The lowest ³Pᵉ level of C⁴⁺, with all forces screened at κ = 0.8

Two electrons move in continuous space around a fixed nucleus of charge 6. In atomic units,
H = p₁²/2 + p₂²/2 − 6exp(−0.8r₁)/r₁ − 6exp(−0.8r₂)/r₂ + exp(−0.8r₁₂)/r₁₂.
The ³Pᵉ sector has L = 1, even parity and antisymmetry in the positions of 1 and 2. It has no s orbitals, so its continuum starts at E∞, the screened 2p energy of C⁵⁺. Enclose its lowest level E₁, relative to the binding energy B₁ = E∞ − E₁, taking the bound on E₂ from a homotopy.

Bounds and the final range are rounded outwards (lower ends down, upper ends up). Gaps and shortfalls come from the printed numbers, unless stated otherwise.

The start. Dropping exp(−0.8r₁₂)/r₁₂ leaves H(0), two electrons in −6exp(−0.8r)/r. Counting nodes in interval arithmetic gives −1.031373156 ≤ E∞ ≤ −1.031373155. Every other orbital with l ≥ 1 lies above −0.020, and twice that exceeds E∞, so below E∞ one electron stays in 2p. Screening raises a level by between 0 and 4.8:
orbital | Coulomb | screened ≥ | Coulomb + 4.8
2p | −4.5000 | −1.0314 | 0.3000
There is no 3p level below −0.02.
Adding E∞, the lowest ³Pᵉ levels of H(0) are at least −2.0628 (2p²) and −1.0514 (all the rest).

The homotopy. H(t) = H(0) + t exp(−0.8r₁₂)/r₁₂ increases with t, so E₂ ≥ −1.0514, which is H(0)'s bound, holds at t = 1 too, with no intermediate step.

Temple and Lehmann. Take the bound on E₂ as ρ = −1.0514. No level lies between E₁ and ρ, so (H − E₁)(H + 1.0514) ≥ 0. Any ψ with ⟨H⟩ < −1.0514 and variance σ² then gives E₁ ≥ ⟨H⟩ − σ²/(−1.0514 − ⟨H⟩). Temple's bound uses the lowest Rayleigh–Ritz function, and Lehmann's the function that maximizes the right-hand side, among
ψ = AP(Ω) exp(−3r₁ − 2.1r₂) + AP(Ω − 2) exp(−6.6r₁ − 6.6r₂) − (1 ↔ 2),
where wⱼ = xⱼ + iyⱼ, A = w₁z₂ − z₁w₂, and each P(n) is any polynomial of degree n in r₁, r₂, r₁₂ (absent for n < 0). The table gives the Ritz upper bound, that function's variance, the two lower bounds, and the gap from Lehmann to Ritz.
Ω | terms | Ritz | σ² | Temple | Lehmann | gap/B₁ | seconds
0 | 1 | −1.71 | 0.154 | −1.95 | −1.95 | 0.34 | 0.03
1 | 4 | −1.73 | 0.111 | −1.90 | −1.85 | 0.17 | 0.05
2 | 11 | −1.74647 | 0.00484 | −1.7535 | −1.7497 | 0.0045 | 0.2
3 | 23 | −1.74690 | 0.00138 | −1.7489 | −1.74767 | 0.0011 | 0.3
4 | 42 | −1.746962 | 1.03e-4 | −1.74712 | −1.747026 | 8.9e-5 | 0.7
5 | 69 | −1.7469658 | 1.32e-5 | −1.746985 | −1.7469740 | 1.1e-5 | 1
6 | 106 | −1.74696607 | 1.12e-6 | −1.7469677 | −1.74696682 | 1.0e-6 | 3
Interval arithmetic certifies −1.74696682 ≤ E₁ ≤ −1.74696607, and the upper bound gives the scale B₁ ≈ 0.7156.

A certificate of 8 terms:
ψ = (1 − 0.87r₂ + 0.091r₁₂ + 0.27r₂² − 0.087r₁r₂ + 0.77r₁² − 0.48r₁²r₂ + 0.14r₁²r₂²) A exp(−3r₁ − 2.1r₂) − (1 ↔ 2)
has ⟨H⟩ ≈ −1.7441 and σ² ≈ 0.0104. Subtracting 0.0104/0.6927 gives E₁ ≥ −1.760, which is 0.018 B₁ short of the upper bound. Refitting without each term in turn, with unrounded coefficients, multiplies the shortfall by 40, 3.9, 5.9, 5.6, 1.7, 2.2, 1.9, 2.2.

Where the slack in E₁ is. By quadrature, each range of the larger distance holds these shares of the Ritz function's probability and variance:
max(r₁, r₂) | probability at Ω = 5 | σ² at Ω = 2 | σ² at Ω = 5
below 0.3 | < 0.1% | 14.2% | 21.6%
0.3 to 0.7 | 6.2% | 45.4% | 30.1%
0.7 to 2 | 81.1% | 22.0% | 39.5%
2 to 4 | 12.6% | 17.3% | 6.5%
above 4 | 0.1% | 1.1% | 2.3%

What follows. One unit of energy is about 27.211 eV, and the approximate values come from the lower ends. The last 2 columns show how far each lower bound falls short of the best upper one, divided by that level's scale.
k | Bₖ | ≈ Bₖ in eV | H(0) | Lehmann
1 | 0.71559291 to 0.71559367 | 19.5 | 0.44 | 1.0e-6
Any second ³Pᵉ level is bound by at most 0.021.